Cutting a C₁₉H₁₅ radical with three hexagons into fragments: lower bounds in the Hubbard model

The molecule is C₁₉H₁₅, with the SMILES [CH](c1ccccc1)c1ccc(-c2ccccc2)cc1. Its 19 carbons, numbered in that order, have one π orbital each, and the 21 bonds are 1–2–…–7, 8–9–…–17, 18–19, 1–8, 2–7, 8–19, 11–18 and 12–17. The Hamiltonian is H = −t Σ hᵢⱼ + U Σ nᵢ↑nᵢ↓, where hᵢⱼ = Σσ (c†ᵢσ cⱼσ + h.c.) hops along a bond. Here t = 1 and U = 6, so energies are in units of t.

We bound E₀, the lowest energy of this finite lattice model with 19 π electrons, using interacting pieces of at most six atoms.

Bounds are rounded outwards (lower ones down, upper ones up, after a tiny safety margin that can shift even round values). Gaps and percentages come from the printed numbers.

From above, the best determinant found gives −6.762 and a matrix-product state of bond dimension 200 gives E₀ ≤ −8.698, with a hopping energy of −16.1. For a lower bound, put xᵢ = nᵢ − 1 and qᵢ = xᵢ²/2. Since Σxᵢ = 0, the on-site terms equal 6Σqᵢ. If H is cut into pieces, E₀ is at least the sum of their lowest eigenvalues, each taken over all electron numbers N and spins S (Anderson's bound).

Start with the bonds. Each term is shared equally among those of the 21 pieces that contain it. Like pieces share a row.

piece | how many | N, S | energy ≥
−h₁₂ + 3q₁ + 2q₂ | 10 | 2, 0 | −1.1085
−h₃₄ + 3(q₃ + q₄) | 10 | 2, 0 | −1.0001
−h₁₁,₁₂ + 2(q₁₁ + q₁₂) | 1 | 2, 0 | −1.2361

So E₀ ≥ −10×1.1085 − 10×1.0001 − 1.2361 = −22.3221. The pieces' ground states disagree: ⟨q₁₁⟩ is 0.117 in {10, 11} but 0.138 in {11, 12} (the symmetry-averaged trial state has 0.076). Moving a little of a term to the piece where it contributes the higher energy raises the sum.

The next table tunes the shares, then adds a free-electron piece that spans the whole graph (its minimum is −Σ|one-electron levels|), and then lets overlapping pieces trade terms Sᵢ·Sⱼ, xᵢxⱼ and longer hops that cancel in the sum. A linking piece is a bond that those rings miss, with its neighbours if that makes at most six.

pieces | how many | atoms in each | equal | tuned | free piece | trades | gap/hopping energy | seconds
bonds | 21 | 2 | −22.33 | −22.26 | −19.16 | −19.16 | 65% | 2.1
stars (an atom and its neighbours) | 19 | 3–4 | −13.17 | −10.97 | −10.97 | −10.78 | 13% | 5.5
connected triples | 27 | 3 | −14.14 | −12.22 | −12.22 | −12.20 | 22% | 5.3
hexagons with linking pieces | 6 | 5–6 | −11.02 | −9.62 | −9.62 | −9.43 | 4.5% | 22
connected sets of four | 38 | 4 | −13.65 | −10.42 | −10.42 | −10.07 | 8.5% | 17
bonds with all their neighbours | 21 | 4–6 | −12.61 | −10.08 | −10.08 | −9.81 | 6.9% | 28

For the hexagons with linking pieces, the three steps remove 60%, 0% and 8% of the equal shares' gap.

Here is a whole certificate on the hexagons with linking pieces, with the shares from the column “tuned” rounded. A piece's slack is its mean in the trial state less its bound.

piece | copies | N, S | energy ≥ | slack
−0.8h₁₂ − 0.2h₁₈ − 0.6(h₂₃ + h₂₇) + 3.1q₁ + 6.6q₂ + 0.7(q₃ + q₇) − 0.1q₈ | 1 | 5, 1/2 | −0.956 | 0.170
−0.2h₁₂ − 0.8h₁₈ − 0.5(h₈₉ + h₈,₁₉) + 2.9q₁ − 0.1q₂ + 5.8q₈ + 0.5(q₉ + q₁₉) | 1 | 5, 1/2 | −0.907 | 0.170
−0.4(h₂₃ + h₂₇) − (h₃₄ + h₄₅ + h₅₆ + h₆₇) − 0.5q₂ + 5.3(q₃ + q₇) + 6(q₄ + q₅ + q₆) | 1 | 6, 0 | −2.199 | 0.073
−0.5(h₈₉ + h₈,₁₉) − (h₉,₁₀ + h₁₈,₁₉) − 0.7(h₁₀,₁₁ + h₁₁,₁₈) + 0.3q₈ + 5.5(q₉ + q₁₉) + 5.9(q₁₀ + q₁₈) + 1.5q₁₁ | 1 | 6, 0 | −2.136 | 0.201
−0.3(h₁₀,₁₁ + h₁₁,₁₈) − h₁₁,₁₂ − 0.6(h₁₂,₁₃ + h₁₂,₁₇) + 0.1(q₁₀ + q₁₈) + 4.5q₁₁ + 6.5q₁₂ + 0.7(q₁₃ + q₁₇) | 1 | 6, 0 | −1.231 | 0.262
−0.4(h₁₂,₁₃ + h₁₂,₁₇) − (h₁₃,₁₄ + h₁₄,₁₅ + h₁₅,₁₆ + h₁₆,₁₇) − 0.5q₁₂ + 5.3(q₁₃ + q₁₇) + 6(q₁₄ + q₁₅ + q₁₆) | 1 | 6, 0 | −2.199 | 0.054

So E₀ ≥ −0.956 − 0.907 − 2.199 − 2.136 − 1.231 − 2.199 = −9.628. The slacks add up to 0.930, which is this certificate's gap, and 28% of that lies in the piece on {10, 11, 12, 13, 17, 18}. The best entry in the table of all the cuts gives −9.43 ≤ E₀ ≤ −8.698.